Order of two Bloch levels at X in a rectangular lattice with plane group pm

A particle in the infinite continuum has H = −∇² + V, with

V = 0.2 C₁ − 0.1 C₂ − 0.2 C₃
C₁ = cos y
C₂ = cos x
C₃ = cos x sin y

The coordinates are the phases bᵢ·r of the cell's reciprocal basis, so ∇² = ∂x² + 0.5∂y², with energies in units of ħ²b₁²/2m. Reciprocal vectors G = (h, j) have integer entries, and |G|² = h² + 0.5j².

At Bloch vector k = (1/2, 0), sector A is even under (x, y) → (−x, y). Sector B is odd under (−x, y). Bound their lowest levels, E_A and E_B, and Δ = E_B − E_A.

Bounds are rounded outwards (lower ones down, upper ones up). Percentages and bounds on Δ come from the printed numbers.

Term by term V ≥ −(0.2×1 + 0.1×1 + 0.2×1) = −0.5, and subdividing the cell proves V ≥ v = −0.383.

Sector A has symmetrized waves of kinetic energy 0.25, 0.75, 0.75, …, of which nine are needed.

function | kinetic energy t | mean square
f₁ = cos(x/2) | 0.25 | 1/2
f₂ = cos(x/2) cos y | 0.75 | 1/4
f₃ = cos(x/2) sin y | 0.75 | 1/4
f₄ = cos(3x/2) | 2.25 | 1/2
f₅ = cos(x/2) cos 2y | 2.25 | 1/4
f₆ = cos(x/2) sin 2y | 2.25 | 1/4
f₇ = cos(3x/2) cos y | 2.75 | 1/4
f₈ = cos(3x/2) sin y | 2.75 | 1/4
f₉ = cos(3x/2) sin 2y | 4.25 | 1/4

C₁f₁ = f₂
C₂f₁ = (1/2) f₁ + (1/2) f₄
C₃f₁ = (1/2) f₃ + (1/2) f₈
Vf₁ = −0.05 f₁ + 0.2 f₂ − 0.1 f₃ − 0.05 f₄ − 0.1 f₈
C₁f₂ = (1/2) f₁ + (1/2) f₅
C₂f₂ = (1/2) f₂ + (1/2) f₇
C₃f₂ = (1/4) f₆ + (1/4) f₉
Vf₂ = 0.1 f₁ − 0.05 f₂ + 0.1 f₅ − 0.05 f₆ − 0.05 f₇ − 0.05 f₉

So f₁ has energy θ = 0.25 − 0.05 = 0.2, and squared couplings (after normalization) w₂ = 0.2²/2 = 0.02, w₃ = 0.1²/2 = 0.005, w₄ = 0.05² = 0.0025 and w₈ = 0.1²/2 = 0.005. Orthogonal to f₁ and f₂, H ≥ t + v ≥ 0.75 − 0.383 = 0.367. So E = 0.1382 is a lower bound if the Schur complement of H − E on f₁ and f₂ is nonnegative. Each other function lowers that by at most the product of its couplings over t + v − E, which leaves 1/2 × [[a, b], [b, c]], with
a = 0.0618 − 0.005/0.2288 − 0.0025/1.7288 − 0.005/2.2288 ≥ 0.03625
c = 0.2809 − 0.00625/1.7288 − 0.00125/2.2288 − 0.00125/3.7288 ≥ 0.27638
b = 0.1
As a > 0 and ac ≥ b², E_A ≥ 0.1382. From above, f₁ + u f₂ has energy (0.2 + 0.2 u + 0.35 u²)/(1 + 0.5 u²), and u = −0.37 gives E_A ≤ 0.1628.

Sector B starts at t = 0.25, 0.75, 0.75, …, of which nine are needed.

function | t | mean square
g₁ = sin(x/2) | 0.25 | 1/2
g₂ = sin(x/2) sin y | 0.75 | 1/4
g₃ = sin(x/2) cos y | 0.75 | 1/4
g₄ = sin(3x/2) | 2.25 | 1/2
g₅ = sin(x/2) sin 2y | 2.25 | 1/4
g₆ = sin(x/2) cos 2y | 2.25 | 1/4
g₇ = sin(3x/2) sin y | 2.75 | 1/4
g₈ = sin(3x/2) cos y | 2.75 | 1/4
g₉ = sin(3x/2) sin 2y | 4.25 | 1/4

C₁g₁ = g₃
C₂g₁ = −(1/2) g₁ + (1/2) g₄
C₃g₁ = −(1/2) g₂ + (1/2) g₇
Vg₁ = 0.05 g₁ + 0.1 g₂ + 0.2 g₃ − 0.05 g₄ − 0.1 g₇
C₁g₃ = (1/2) g₁ + (1/2) g₆
C₂g₃ = −(1/2) g₃ + (1/2) g₈
C₃g₃ = −(1/4) g₅ + (1/4) g₉
Vg₃ = 0.1 g₁ + 0.05 g₃ + 0.05 g₅ + 0.1 g₆ − 0.05 g₈ − 0.05 g₉

Here θ = 0.25 + 0.05 = 0.3, and w₂ = 0.1²/2 = 0.005, w₃ = 0.2²/2 = 0.02, w₄ = 0.05² = 0.0025 and w₇ = 0.1²/2 = 0.005. Keeping g₁ and g₃, with E = 0.225 below 0.75 − 0.383:
a = 0.075 − 0.005/0.142 − 0.0025/1.642 − 0.005/2.142 ≥ 0.0359
c = 0.2875 − 0.00625/1.642 − 0.00125/2.142 − 0.00125/3.642 ≥ 0.2827
b = 0.1
As a > 0 and ac ≥ b², E_B ≥ 0.225. From above, g₁ + u g₃ has energy (0.3 + 0.2 u + 0.4 u²)/(1 + 0.5 u²), and u = −0.37 gives E_B ≤ 0.263.

So far 0.0622 ≤ Δ ≤ 0.1248, which already puts A lower. Now let P project on a sector's n functions of least kinetic energy, listed above or not. Ritz's upper bound ignores the rest. Schur's lower bound keeps the couplings to them, but lowers V to −0.383 among them. Aronszajn's lowers W = V + 0.383 ≥ 0 to WP(PWP)⁻¹PW, and also bounds the second level, which Temple's inequality needs.

sector | n | Ritz (upper) | Schur | Aronszajn | Temple | (upper − best lower)/splitting | time
A | 1 | 0.200 | 0.102 | 0.120 | 0.005 | 79% | 3 ms
A | 3 | 0.1542 | 0.1491 | 0.1493 | 0.1352 | 4.8% | 3 ms
A | 8 | 0.149962 | 0.149879 | 0.149881 | 0.149378 | 0.080% | 5 ms
A | 21 | 0.14988715 | 0.14988713 | 0.14988713 | 0.14988702 | 2.0×10⁻⁵% | 4 ms
B | 1 | 0.30 | 0.16 | 0.19 | −0.19 | 108% | 3 ms
B | 3 | 0.2542 | 0.2507 | 0.2507 | 0.2415 | 3.5% | 3 ms
B | 8 | 0.251356 | 0.251280 | 0.251281 | 0.250838 | 0.074% | 3 ms
B | 21 | 0.25128742 | 0.25128740 | 0.25128740 | 0.25128731 | 2.0×10⁻⁵% | 4 ms

Hence 0.10140025 ≤ Δ ≤ 0.10140029, and A is lower. Among all the levels at this k (uncertified), E_A is band 1 and E_B is band 2.

First-order perturbation theory gives Δ = 0.1. Second order gives 0.2 − 0.025/0.5 − 0.0025/2 − 0.005/2.5 ≈ 0.14675 for A, which is provably too low, by about 3.1% of |Δ|. For B it gives 0.3 − 0.025/0.5 − 0.0025/2 − 0.005/2.5 ≈ 0.24675, which is provably too low, by about 4.5% of |Δ|.

Against E_A ≈ 0.14988714, at n = 8 the Ritz value, 0.14996157, is 0.00007443 too high and the Schur bound, 0.14987985, is 0.00000729 too low. The omitted part of the state has mean kinetic energy 4.3 and mean potential −0.02 (uncertified), where the bound assumes −0.383. Giving every omitted function the least of their kinetic energies, 4.25, makes the Schur bound 0.14987704, which multiplies its error by 1.4. Using the floor −0.5 instead makes the Schur bound 0.14987724, which multiplies its error by 1.4.